A waveguide of width 4 with two bulges

x | 0 | 2 | 8 | 9 | 10 | 16 | 18 | 20 | 22 | 25
ceiling | 4 | 7 | 4 | 4 | 3 | 3 | 6 | 7 | 4 | 2
floor | 0 | 0 | −1 | 0 | −2 | −3 | −2 | −1 | −2 | −2

Two hard walls run straight between these heights, and level beyond them. Bound the eigenvalues λₙ of −∇² below the continuum.

Bounds are rounded outwards (lower ones down, upper ones up), and all levels with the potential V are rounded down. Gaps and percentages come from the printed numbers, and those over 300% keep two significant digits.

The continuum's edge is π²/16 = 0.6168503. A cross-section of width w costs at least V = π²/w², so the lowest level of −f″ + Vf is a lower bound. Trial states f(x) times the local transverse ground state instead see W = V + (π²(a² + ab + b²)/3 + (a − b)²/4)/w², where a and b are the floor's and ceiling's slopes. So every level of −f″ + Wf is an upper bound (Born–Huang).

x | w | a, b | Ww²
0 to 2 | 4 to 7 | 0, 3/2 | 7π²/4 + 9/16 = 17.83
2 to 8 | 7 to 5 | −1/6, −1/2 | 121π²/108 + 1/36 = 11.09
8 to 9 | 5 to 4 | 1, 0 | 4π²/3 + 1/4 = 13.41
9 to 10 | 4 to 5 | −2, −1 | 10π²/3 + 1/4 = 33.15
10 to 16 | 5 to 6 | −1/6, 0 | 109π²/108 + 1/144 = 9.968
16 to 18 | 6 to 8 | 1/2, 3/2 | 25π²/12 + 1/4 = 20.81
18 to 20 | 8 | 1/2, 1/2 | 5π²/4 = 12.34
20 to 22 | 8 to 6 | −1/2, −3/2 | 25π²/12 + 1/4 = 20.81
22 to 25 | 6 to 4 | 0, −2/3 | 31π²/27 + 1/9 = 11.44

At the energy edge − κ², the solution that decays on the left starts with f′/f = κ. By Sturm, a level lies lower exactly if f has a node or ends with f′/f < −κ. In unit steps, integrate with each step's least V at κ = 0.62, and with its largest W at κ = 0.47. The integration carries unrounded values.

to x | w there | least V | f′/f | largest W | f′/f
1 | 11/2 | 0.326 | 0.444 | 1.115 | 0.763
2 | 7 | 0.201 | 0.285 | 0.590 | 0.550
3 | 20/3 | 0.201 | 0.197 | 0.249 | 0.251
4 | 19/3 | 0.222 | 0.156 | 0.276 | 0.100
5 | 6 | 0.246 | 0.147 | 0.308 | 0.009
6 | 17/3 | 0.274 | 0.164 | 0.345 | −0.043
7 | 16/3 | 0.307 | 0.204 | 0.390 | −0.051
8 | 5 | 0.347 | 0.263 | 0.443 | −0.005
9 | 4 | 0.395 | 0.334 | 0.838 | 0.384
10 | 5 | 0.395 | 0.370 | 2.072 | 1.193
11 | 31/6 | 0.370 | 0.370 | 0.399 | 0.546
12 | 16/3 | 0.347 | 0.354 | 0.373 | 0.337
13 | 11/2 | 0.326 | 0.331 | 0.350 | 0.217
14 | 17/3 | 0.307 | 0.306 | 0.330 | 0.122
15 | 35/6 | 0.290 | 0.279 | 0.310 | 0.030
16 | 6 | 0.274 | 0.251 | 0.293 | −0.074
17 | 7 | 0.201 | 0.175 | 0.578 | 0.105
18 | 8 | 0.154 | 0.080 | 0.425 | 0.121
19 | 8 | 0.154 | −3×10⁻⁵ | 0.193 | −0.086
20 | 8 | 0.154 | −0.080 | 0.193 | −0.335
21 | 7 | 0.154 | −0.175 | 0.425 | −0.459
22 | 6 | 0.201 | −0.251 | 0.578 | −0.508
23 | 16/3 | 0.274 | −0.279 | 0.402 | −1.016
24 | 14/3 | 0.347 | −0.230 | 0.525 | −35.0
25 | 4 | 0.453 | −0.031 | 0.715 | node

The first ends above −0.62 with no node, so no level is below 0.2324. The second has a node, so λ₁ ≤ 0.3960. These and finer steps give these levels, where with V only the first is a bound:

step | levels with V | with W
1 | 0.2376, 0.3148, 0.3898, 0.4829, 0.5733 | 0.3918, 0.4433, 0.5098
1/4 | 0.2486, 0.3330, 0.4062, 0.5121, 0.5915 | 0.3684, 0.4158, 0.4887
1/32 | 0.2522, 0.3389, 0.4111, 0.5212, 0.5972 | 0.3623, 0.4087, 0.4830

Cutting off a lead 1.5 widths down with a Robin wall of coefficient κ leaves a tail that costs at least its threshold minus κ². So λₙ is at least the smaller of that and the cut region's n-th level, which finite elements bound by Lehmann–Goerisch. The same functions, with tails that decay at the rate κ, give upper bounds. Binding is the edge minus the upper bound.

n | κ | lower | upper | binding/edge | gap/binding
1 | 0.548 | 0.316460 | 0.316465 | 48.7% | 0.0017%
2 | 0.4868 | 0.379770 | 0.379776 | 38.4% | 0.0025%
3 | 0.4175 | 0.442487 | 0.442490 | 28.3% | 0.0017%
4 | 0.1659 | 0.589275 | 0.589295 | 4.47% | 0.073%
5 | 0.02667 | 0.616119 | 0.616138 | 0.12% | 2.7%

Neumann cuts at x = 0 and 25 leave level 6 at or above 0.7366, so exactly five levels lie below the edge. Of the binding energies of the first four, in steps of 1/32, V gives 121%, 117%, 118% and 350%, and W gives 85%, 88%, 77% and nothing.